An image state outside a dielectric in a pressing field

The image charge is 0.5, and its plane lies β = 1 behind the wall, so v = 0.125/(z + 1). In atomic units H = −½ d²/dz² + V on the continuum z > 0, with a hard wall at 0 and V = −v + 0.002z. Enclose E, the third level.

Bounds are rounded outwards (lower ones down, upper ones up), and coefficients so as to lower each tangent and raise the parabola. Gaps and percentages come from the printed numbers.

Near 0, v ≈ 0.125 − 0.125z, and far out v ≈ 0.125/z − 0.125/z². Since V ≥ −0.125/z, the Coulomb level with two nodes, n = 3, gives E ≥ −0.125²/(2·3²) = −1/1152. V is convex in 1/z, so it lies above its tangent at z = 16, 0.06356 − 0.6228/z. Hence E ≥ 0.06356 − 0.6228²/(2·3²) ≥ 0.04201. V is concave in z², so it lies below the parabola 0.01789 + 0.0000437z² that touches at z = 25. Its frequency is ω = √0.0000874, so E ≤ 0.01789 + 5.5ω ≤ 0.06931.

Some values, each from the unrounded v:
z | z·v | V | tangent | parabola
0.7 | 0.0515 | −0.0721 | −0.826 | 0.0179
2 | 0.0833 | −0.0377 | −0.248 | 0.0181
6 | 0.107 | −0.00586 | −0.0402 | 0.0195
10 | 0.114 | 0.00864 | 0.00128 | 0.0223
20 | 0.119 | 0.0340 | 0.0324 | 0.0354
30 | 0.121 | 0.0560 | 0.0428 | 0.0572
60 | 0.123 | 0.118 | 0.0532 | 0.175
100 | 0.124 | 0.199 | 0.0573 | 0.455

Temple's E ≥ ⟨H⟩ − variance/(ρ − ⟨H⟩) needs a floor ρ under all but three levels. The tangent at z = 19, with n = 4, gives 0.0756 − 0.8349²/(2·4²) ≥ 0.0538, which is below E. Counting nodes in a staircase below V gives ρ = 0.0778.

Lehmann's and Ritz's bounds from z (1 + αz)exp(−αz), with a geometric sequence of α chosen afresh in each row. The moments (uncertified) are Ritz's, and the variance is that of the mixture with the highest Temple bound. Gaps are relative to the last ⟨v⟩.
functions | first α | ratio | ⟨z⟩ | ⟨v⟩ | variance | lower | upper | gap/⟨v⟩ | seconds, given the α
3 | 0.17 | 1.2 | 24.9 | 0.00909 | 2.1e-4 | 0.048 | 0.066 | 2.2 | 0.03
4 | 0.2 | 1.2 | 24.0 | 0.00805 | 6.8e-5 | 0.0584 | 0.0629 | 0.55 | 0.03
5 | 0.2 | 1.2 | 23.6 | 0.00822 | 4.3e-5 | 0.0604 | 0.0629 | 0.30 | 0.03
7 | 0.2 | 1.2 | 21.8 | 0.00838 | 1.1e-5 | 0.06101 | 0.06156 | 0.067 | 0.05
10 | 0.2 | 1.2 | 22.1 | 0.00823 | 1.7e-6 | 0.061438 | 0.061474 | 0.0044 | 0.05
14 | 0.09 | 1.2 | 22.1 | 0.00823 | 3.1e-8 | 0.0614583 | 0.0614602 | 2.3e-4 | 0.07
19 | 0.08 | 1.2 | 22.1 | 0.00823 | 4.0e-9 | 0.06145975 | 0.06145998 | 2.8e-5 | 0.1

So 0.06145975 ≤ E ≤ 0.06145998. Half of the variance comes from z < 7.0 with three functions, and from z < 25 with 19. Relative to ⟨v⟩, the earlier lower bounds fall short of the best upper one by 757% (Coulomb) and 236% (tangent).

Varying the pressing field:
the pressing field | tangent | parabola | lower | upper
0.0007 | 0.01921 | 0.03332 | 0.0285300 | 0.0285306
0.0014 | 0.03241 | 0.0541 | 0.0475126 | 0.0475137
0.002 | 0.04201 | 0.06931 | 0.0614597 | 0.0614600
0.0028 | 0.0537 | 0.08739 | 0.0781501 | 0.0781527
0.0056 | 0.0882 | 0.1407 | 0.1274005 | 0.1274093